Temple and Schur bounds for Ni₂Fe₂ as a cubane

Sites 1, 4 are Ni²⁺ (s = 1); sites 2, 3 are Fe³⁺ (s = 5/2). H = Σ J Sᵢ·Sⱼ over 6 bonds (model values, cm⁻¹):
J = 60 on 2–3
J = 22 on 3–4
J = 20 on 1–2, 1–3, 2–4
J = 10 on 1–4
Bound E(S), the lowest energy of total spin S, and find the ground state's spin.

Bounds are rounded outwards (lower ones down, upper ones up), and the squared elements w and the terms of Schur's sum are rounded up. Errors and differences come from the printed numbers.

With S(…) summing spins, H is H₀ = 10 S₁·S₄ + 60 S₂·S₃ + 20 S(1,4)·S(2,3) plus V = 2 S₃·S₄. If S(1,4) and S(2,3) have spins a and b, H₀ has Kambe's levels ε = −5 a(a+1) + 20 b(b+1) + 10 S(S+1) − 545. Also 2 S₃·S₄ ≥ −2×1×(5/2 + 1) = −7.

By Weyl, a sector's nth level is at least its nth ε − 7; ρ is this bound for n = 2. Its first Kambe state has ⟨H⟩ = η ≥ E, where each bond of V adds J × projection factors × the dot product of the groups it joins. V's squared elements w to other states follow from 6j symbols, and only nonzero ones are listed. Temple gives E ≥ η − Σw/(ρ − η) if η < ρ. The Schur complement gives E ≥ L if L < ρ and Σ w/(ε − 7 − L) ≤ η − L.

S = 0, 3 multiplets: (a, b) = (0, 0) at ε = −545, (1, 1) at −515, (2, 2) at −455.
  η = −545 + 0 = −545, and ρ = −522.
  To (1, 1) at −515: w = 2²×35/6 < 23.34
  Temple: E ≥ −545 − 23.34/23 ≥ −546.015.
  Schur: L = −545.974 works, as 23.34/23.974 ≤ 0.9736 ≤ 0.974.

S = 1, 7 multiplets: (a, b) = (1, 0) at ε = −535, (2, 1) at −515, (1, 1) at −495, (0, 1) at −485, …
  η = −535 + 0 = −535, and ρ = −522.
  To (2, 1) at −515: w = 2²×175/72 < 9.723
  To (1, 1) at −495: w = 2²×35/24 < 5.834
  To (0, 1) at −485: w = 2²×35/18 < 7.778
  Temple: E ≥ −535 − 23.335/13 ≥ −536.795.
  Schur: L = −536.041 works, as 9.723/14.041 + 5.834/34.041 + 7.778/44.041 ≤ 0.6925 + 0.1714 + 0.1767 = 1.0406 ≤ 1.041.

Diagonalization certifies −545.78656 ≤ E(0) ≤ −545.78655. Errors from that upper end, relative to η − E ≈ −545 + 545.78655 = 0.78655, with Schur and Ritz keeping the lowest Kambe states exactly:
  Weyl: ≥ −552 (790%)
  Temple: ≥ −546.015 (29%)
  1 state: ≥ −545.974 (24%), ≤ −545 (100%)
  2 states: ≥ −545.78671 (0.020%), ≤ −545.7834 (0.40%)

For other spins Weyl gives E(2) ≥ −522 from (2, 0), E(3) ≥ −422 from (2, 1), E(4) ≥ −262 from (2, 2), and no less for the rest. So S = 0 is lowest, by between −536.041 + 545.78655 = 9.74555 and −535 + 545.78656 = 10.78656 cm⁻¹.